The scattering parameter of the potential r²e^(−r²) in two dimensions, |m| = 1, bounded by its Born series

In the continuum in two dimensions, H = −∇² + g v(r) (ħ = 1, mass ½), with v(r) = r²e^(−r²). At zero energy and |m| = 1 the radial function R approaches r − a/r. How tightly do N Born terms confine a at g = −5.3 and g = 8, and what changes with |m| = 2?

Bounds are rounded outwards (lower ones down, upper ones up), as is the limit on the eigenvalues x, but coefficients in formulas go to the nearest. Percentages, except shares of μ, come from the printed numbers.

In the Born series a = m₀g − m₁g² + m₂g³ − …, each order inserts v and the zero-energy Green function min(r, s)/(2 max(r, s)) once more. Piecewise Taylor polynomials enclose these nested integrals in 0.3 s:

m₀ = ∫ r³ v dr/2 = 1/2 = 0.5
m₁ ≈ 0.07812500, m₂ ≈ 0.01331019, m₃ ≈ 0.002295600, m₄ ≈ 0.0003967556, m₅ ≈ 0.00006859893, m₆ ≈ 0.00001186159

These are moments of a positive measure μ on the eigenvalues x of the Birman–Schwinger kernel K = √v (−∇²)⁻¹ √v, and a = ∫ g dμ/(1 + gx). Here Tr K = 1/4 = 0.25 and Tr K² ≈ 0.031250, which exceeds each x², so 0 < x < 1/5.6. For g > −5.6, Jensen's inequality for dμ shows that 0.500000g/(1 + 0.156250g) is below a for repulsion and above it for attraction. For x dμ it gives a ≤ 0.500000g − 0.0781250g²/(1 + 0.170370g). For (1 − 5.6x)dμ, whose mean is (m₁ − 5.6m₂)/(m₀ − 5.6m₁) ≈ 0.0574074, it gives a ≥ 0.0921124g/(1 + 0.0574074g) + 0.407888g/(1 + 5g/28). With m₀m₂ − m₁² ≈ 0.00055158, m₀m₃ − m₁m₂ ≈ 0.00010794 and m₁m₃ − m₂² ≈ 2.1827×10⁻⁶, the two-point Gauss rule sharpens the first formula to (0.500000g + 0.0197234g²)/(1 + 0.195697g + 0.00395724g²). Decimals are shown rounded, while these formulas, the Born sums and the bounds use unrounded ones. The tables use such rules for N moments, fixing nodes at the ends of the range as needed (Radau, Lobatto), and gaps are relative to a as found by direct integration.

At g = −5.3 the sector has no bound state, since 5.3 < 5.6:
N | Born sum | lower | upper | gap
1 | −2.650 | −49.5 | −2.6 | 165%
2 | −4.845 | −43.7 | −15.4 | 99%
3 | −6.826 | −41.1 | −25.2 | 56%
4 | −8.637 | −38.2 | −28.33 | 35%
5 | −10.30 | −30.6 | −28.4857 | 7.4%
6 | −11.82 | −28.64 | −28.49421 | 0.51%
7 | −13.21 | −28.4976 | −28.4943944 | 0.011%
Direct integration (uncertified) gives −28.4943997, so the four-term sum misses by 70% and the Gauss rule by 0.58%.

At g = 8 the series diverges, its radius being below m₀/m₁ ≈ 6.400:
N | Born sum | lower | upper | gap
1 | 4.000 | 1.64 | 4.00 | 126%
2 | −1.000 | 1.777 | 1.942 | 8.8%
3 | 5.815 | 1.848 | 1.885 | 2.0%
4 | −3.588 | 1.86683 | 1.8742 | 0.39%
5 | 9.413 | 1.86715 | 1.867566 | 0.022%
6 | −8.570 | 1.8675152 | 1.867544 | 0.0015%
Direct integration (uncertified) gives 1.8675166, so the upper bound has 91% of the slack at N = 4.

With |m| = 2, R approaches r² − a/r²:
m₀ = ∫ r⁵ v dr/4 = 3/4 = 0.75
m₁ ≈ 0.03515625, m₂ ≈ 0.002143155, m₃ ≈ 0.0001382172
Now Tr K = 1/8 = 0.125 and Tr K² ≈ 0.0049651, so 0 < x < 1/14.1. For g > −14.1, 0.350167g/(1 + 0.0194173g) + 0.399833g/(1 + 10g/141) ≤ a ≤ 0.750000g − 0.0351563g²/(1 + 0.0609609g). At g = −5.3 that is −5.465 ≤ a ≤ −5.433, around the integrated −5.44880, a gap of 0.59% instead of 56%. The Gauss rule (0.750000g + 0.0220273g²)/(1 + 0.0762447g + 0.000716431g²) gives a ≤ −5.44821. Numerically, the largest x is 1/15.17 instead of 1/5.783, and its share of μ 64% instead of 89%.